Electron capture from hydrogen (n = 2) into Ne⁹⁺ (n = 13)

An electron in ℝ³ has H = −½Δ − 10/r_A − 1/r_B in atomic units, with A and B fixed R apart. In ξ = (r_A+r_B)/R and η = (r_B−r_A)/R, the level 14rσ of NeH¹⁰⁺ has axial angular momentum m = 0, no node in ξ and 13 nodes in η, and 15tσ has one more in η (the names are those of the united atom). How close do their energies E come for 45 ≤ R ≤ 60?

Bounds are rounded outwards (lower ones down, upper ones up). Percentages and the tables' bounds on the gap come from the printed numbers.

A's n = 13 parabolic state with n₁ = 0, n₂ = 12 has E ≈ −50/169 − 1/R − 117/(5R²) − 588.1/R³, and B's n = 2 state with n₂ = 1 has E ≈ −1/8 − 10/R − 30/R² − 60/R³. To order 1/R these uncertified curves meet at 9/(231/1352) = 52.7, and with all their terms at 52.3. Their combinations have 12 + 1 = 13 or 14 nodes in η.

With E = −2p²/R², 2r_Ar_B(H−E) is the sum of X = −∂(ξ²−1)∂ + p²(ξ²−1) − 11Rξ on ξ > 1 and Y = −∂(1−η²)∂ + p²(1−η²) − 9Rη on |η| < 1. Both levels use X's lowest eigenvalue α, with Y's 14th or 15th β. Those never coincide, so 14rσ and 15tσ can't cross. As α + β grows with p and vanishes at a level, the level is above a trial energy exactly when α + β > 0 there. On Laguerre and Legendre series, X and Y are diagonal plus a sum of squares. Dropping the squares beyond a cut gives exact floors under α and β, and zeroing the coefficients beyond it gives ceilings.
At R = 51.4 and p = 21, 14rσ has α ≤ −538.4 and β ≤ 537.5, so α + β ≤ −0.9, and 15tσ has α ≥ −538.5 and β ≥ 539.3, so α + β ≥ 0.8. In Y, 441.0(1−η²) − 462.6η crests at η = −0.52 with the value 562.3, 24.8 above 14rσ's β ≈ 537.5, so the electron has to tunnel from B to A.

At 51.4, cuts at N Laguerre and L Legendre terms give:
N | L | 14rσ | 15tσ | apart by at least | time
3 | 23 | [−1.18, −0.30] | [−0.86, −0.28] | overlap | 20 ms
3 | 26 | [−0.695, −0.332] | [−0.595, −0.302] | overlap | 20 ms
3 | 29 | [−0.443, −0.333] | [−0.441, −0.319] | overlap | 30 ms
3 | 32 | [−0.3420, −0.3339] | [−0.3360, −0.3301] | overlap | 30 ms
4 | 35 | [−0.33549, −0.33490] | [−0.33267, −0.33233] | 0.00223 | 30 ms
4 | 38 | [−0.33504, −0.33501] | [−0.33244, −0.33241] | 0.00257 | 30 ms

From 45 to 60 the two trade places. The last column has each one's probability (uncertified) of being on B's side of the crest in Y's potential.
R | 14rσ | 15tσ | gap ≤ | on B
45 | [−0.367, −0.366] | [−0.346, −0.345] | 0.022 | 0.89, 0.13
49 | [−0.3453, −0.3452] | [−0.3376, −0.3375] | 0.0078 | 0.86, 0.12
50.5 | [−0.3384, −0.3383] | [−0.3347, −0.3346] | 0.0038 | 0.72, 0.27
51.4 | [−0.335022, −0.335021] | [−0.332421, −0.332420] | 0.00261 | 0.34, 0.64
52 | [−0.3336, −0.3335] | [−0.3304, −0.3303] | 0.0033 | 0.12, 0.87
54 | [−0.3305, −0.3304] | [−0.3225, −0.3224] | 0.0081 | 0.01, 0.98
60 | [−0.325, −0.324] | [−0.302, −0.301] | 0.024 | <0.01, >0.99

A table says nothing between its rows, but the product RE falls as R grows, by the virial theorem. So on a stretch [x, y] the gap is at least (y × 15tσ's floor at y − x × 14rσ's ceiling at x)/y. For instance,
on [56.3, 60], (56.3×0.327 − 60×0.302)/60 ≥ 0.00483;
on [54.3, 56.3], (54.3×0.33 − 56.3×0.314)/56.3 ≥ 0.00427;
on [53.1, 54.3], (53.1×0.3316 − 54.3×0.3213)/54.3 ≥ 0.00297;
on [51.42, 51.67], (51.42×0.3349 − 51.67×0.3316)/51.67 ≥ 0.00167;
on [51.18, 51.42], (51.18×0.3357 − 51.42×0.3324)/51.42 ≥ 0.00173;
on [50.9, 51.18], (50.9×0.3367 − 51.18×0.3331)/51.18 ≥ 0.00175;
on [45.7, 48.5], (45.7×0.3626 − 48.5×0.3386)/48.5 ≥ 0.00306;
on [45, 45.7], (45×0.366 − 45.7×0.345)/45.7 ≥ 0.0153.
14 stretches prove a gap of at least 0.00150, 29 stretches (1.0 s) prove 0.00240, and 56 stretches (2.0 s) prove 0.00255. So the least gap is in [0.00255, 0.00261], which fixes it to 2.4%; its top end is 2.1% of hydrogen's n = 2 binding energy.

The slopes of the two series differ by 9/R² + 13.2/R³ − 1584/R⁴ = 0.00328 at R = 51.4. With that, Landau–Zener theory (no bound) gives even odds of capture in one passage at the radial speed π(0.00261)²/(2 ln 2 × 0.00328) = 0.0047.